9 repelling beads joined by 8 springs into a star with arms of 1, 1, 2, 2 and 2 springs

Classical beads a to i move in three dimensions. Each of the springs ab, bc, cd, ce, cf, ch, fg, hi has the energy r²/2, and each of the 36 pairs of beads adds 1/r², r being their distance. Springs can cross. Enclose the lowest energy E₀.

Bounds are rounded outwards (lower ones down, upper ones up), the best c down, and energies in other dimensions up. Unless stated otherwise, gaps come from the printed bounds, and shares of the gap are rounded so that they add up.

For any w > 0, 1/r² ≥ m(w) − wr²/2 with m = √(2w), and equality at w = 2/r⁴. Giving each pair a weight w leaves Σ m(w) plus a quadratic form in the positions, with the matrix Ω = L − L(w), where L is the springs' graph Laplacian and L(w) that of the weights. So Ω ⪰ 0 proves E₀ ≥ Σ m(w).

Equal weights. The degrees are 1, 2, 5, 1, 1, 2, 1, 2, 1, and det(λ − L) = λ(λ − 1)(λ² − 3λ + 1)²(λ³ − 9λ² + 19λ − 9). Its lowest nonzero root, 0.382, must cover the eigenvalue 9w of L(w), so w = 0.04244 (rounded down) and E₀ ≥ 10.48.

Paths. There are 8, 13, 12, 3 pairs at graph distances D = 1, 2, 3, 4. Try w = c/D⁴. By Cauchy–Schwarz a pair's r² is at most D times the sum of r² along a shortest path, so it loads each spring there by c/D³, shared equally among such paths. The loads, divided by c, are
bc cf ch: 1 + 5/8 + 6/27 + 2/64 = 1.8785
cd ce: 1 + 4/8 + 3/27 = 1.6111
ab fg hi: 1 + 1/8 + 4/27 + 2/64 = 1.3044
Loads up to 1 keep Ω ⪰ 0, so c ≈ 0.5323. The unrounded c gives m ≈ 1.0318, 0.2580, 0.1146, 0.0645 and E₀ ≥ 13.17. Testing Ω directly allows c = 0.6532, for 14.59.

Free weights. E is convex in the Gram matrix of the beads, so its minimum in 8 dimensions is easy to find, and its unrounded distances give the best w, here rounded down.
pairs | D | r | w | m | r in 3D
ab fg hi | 1 | 1.275 | 0.756 | 1.2296 | 1.28
bc cf ch | 1 | 1.488 | 0.407 | 0.9022 | 1.50
cd ce | 1 | 1.392 | 0.532 | 1.0315 | 1.39
ac cg ci | 2 | 2.763 | 0.0343 | 0.2619 | 2.78
bd be df dh ef eh | 2 | 2.252 | 0.0776 | 0.3940 | 2.05
bf bh fh | 2 | 2.415 | 0.0587 | 0.3426 | 2.60
de | 2 | 2.150 | 0.0935 | 0.4324 | 2.79
ad ae dg di eg ei | 3 | 3.350 | 0.0158 | 0.1778 | 3.11
af ah bg bi fi gh | 3 | 3.537 | 0.0127 | 0.1594 | 3.76
ag ai gi | 4 | 4.506 | 0.00485 | 0.0985 | 4.81
Ω has the diagonal 0.143, 0.539, 2.612, 0.094, 0.094, 0.539, 0.143, 0.539, 0.143, and exact elimination finds only the positive pivots 0.143, 0.123, 0.275, 0.002, 0.001, 0.243, 0.001, 0.005. So E₀ ≥ 15.38. Weights of 14 digits (<0.01 s) give 15.39, and with the best of 150 descents in 3D,
15.39 ≤ E₀ ≤ 15.54.

Relative to the upper bound, the gap is 33% with equal weights, 15% with paths, 6.1% with the best c and 0.97% with free weights. The relaxed optimum spans 4 dimensions (numerically), with Σx² = 13.1, 13.1, 4.24, 2.31 along its principal axes. The trial has Σx² = 15.0, 15.0, 3.89. Of the gap, from unrounded values, 0.1% is the quadratic form Ω, and the tangents lose 99.9%, led by the rows of de (44.0%), bd (31.3%) and ad (8.8%). The best energies found in 1D (24.19) and in 2D (16.04) obey the same bound.